Random isotopes in a harmonic nbo net: the zero-point energy

Atoms of mass 1 on the infinite nbo net (the face and edge centres of a cubic lattice, with square-planar bonds) have one displacement x each. A site has 4 neighbours. A bond costs ½K(x_i − x_j)², with K = 1. Independently, with probability 1/2, each atom has its mass multiplied by 4.
Bound the quantum ground-state energy per atom, e, with ħ = 1.

Bounds and ranges, including those in percent, are rounded outwards (lower ends down, upper ends up). Gaps and other percentages come from the printed bounds.

Let ξ = 1 or 1/4 be the factor on an atom's inverse mass, so that ξ_k = ⟨ξᵏ⟩ = 5/8, 17/32, 65/128, 257/512, 1025/2048. With D the force-constant matrix in mass-weighted coordinates, e = ½ tr √D per atom. This is 0.96191 to 0.96196 if every ξ = 1, and 0.48095 to 0.48098 if every ξ = 1/4. It is jointly concave in the ξ's and, as a trace norm, jointly convex in their square roots. By Jensen's inequality, the uniform crystal with ξ = 5/8 gives e ≤ 0.7605, and that with ξ = 9/16 = ⟨√ξ⟩² gives e ≥ 0.7214. The latter is also the energy of two pure domains, up to rounding.

At most μ₀ = 1 mode per atom can have ω > 0. The moments μ_k = tr Dᵏ per atom are sums over closed walks on the atoms. Staying has the weight 4/m, and stepping along a bond −K/m. Using one atom j times brings a factor ξ_j:
μ₁ = 4ξ₁ = 5/2
μ₂ = 16ξ₂ + 4ξ₁² = 161/16
μ₃ = 64ξ₃ + 48ξ₁ξ₂ = 775/16
μ₄ = 256ξ₄ + 256ξ₁ξ₃ + 132ξ₂² + 24ξ₁²ξ₂ = 16127/64
μ₅ = 1024ξ₅ + 1280ξ₁ξ₄ + 1360ξ₂ξ₃ + 240ξ₁²ξ₃ + 240ξ₁ξ₂² = 175475/128

Now 2e sums ω over the modes, and μ_k sums ω²ᵏ. By Hölder's inequality, e ≤ ½√(μ₀μ₁) ≤ 0.7906 and e ≥ ½√(μ₁³/μ₂) ≥ 0.6230. Polynomials that are nonnegative for ω ≥ 0 and have no odd power beyond ω, summed over the modes, do better:
(ω − 1)²(ω − 2.5)²(ω² + 7ω + 14.75) = ω⁶ − 17ω⁴ + 138.1875ω² − 214.375ω + 92.1875 ≥ 0, so 428.75e ≤ 92.1875μ₀ + 138.1875μ₁ − 17μ₂ + μ₃, or e ≤ 0.7348.
ω(ω − 1.5)²(ω − 2.5)²(316ω³ + 2528ω² + 7201ω + 7680) = 316ω⁸ − 5597ω⁶ + 36387.25ω⁴ − 129135.9375ω² + 108000ω ≥ 0, so 216000e ≥ 129135.9375μ₁ − 36387.25μ₂ + 5597μ₃ − 316μ₄, or e ≥ 0.6859.

Such polynomials with n double roots need the moments up to μ_2n, and the best roots are Gauss nodes. The moments are exact, from an expansion in the fluctuations of ξ with the listed number of terms.
n | μ_2n/μ_(2n−1) | terms | e ≥ | e ≤ | gap/upper bound | seconds from n − 1 to n
2 | 5.20 | 112 | 0.691 | 0.732 | 5.6% | 0.003
3 | 5.61 | 732 | 0.7126 | 0.7258 | 1.8% | 0.005
4 | 5.85 | 4484 | 0.7185 | 0.7243 | 0.80% | 0.01
5 | 6.02 | 26660 | 0.72086 | 0.72373 | 0.40% | 0.07
6 | 6.15 | 156692 | 0.72198 | 0.72350 | 0.21% | 0.5
7 | 6.24 | 911672 | 0.72246 | 0.72340 | 0.13% | 4
In all, 0.72246 ≤ e ≤ 0.72340.

The random mixture lies 0.1% to 0.3% above two pure domains, so zero-point motion strictly favours demixing. At other probabilities, with n = 6 or the domains for the lower bound:
probability | μ₁ | μ₂ | e ≥ | e ≤ | excess over domains
0.1 | 3.7 | 17.9225 | 0.91382 | 0.91467 | at most 0.094%
0.25 | 3.25 | 14.890625 | 0.84208 | 0.84328 | 0.04% to 0.20%
0.75 | 1.75 | 5.515625 | 0.60119 (domains) | 0.60284 | at most 0.28%
0.9 | 1.3 | 2.9225 | 0.52904 (domains) | 0.52996 | at most 0.18%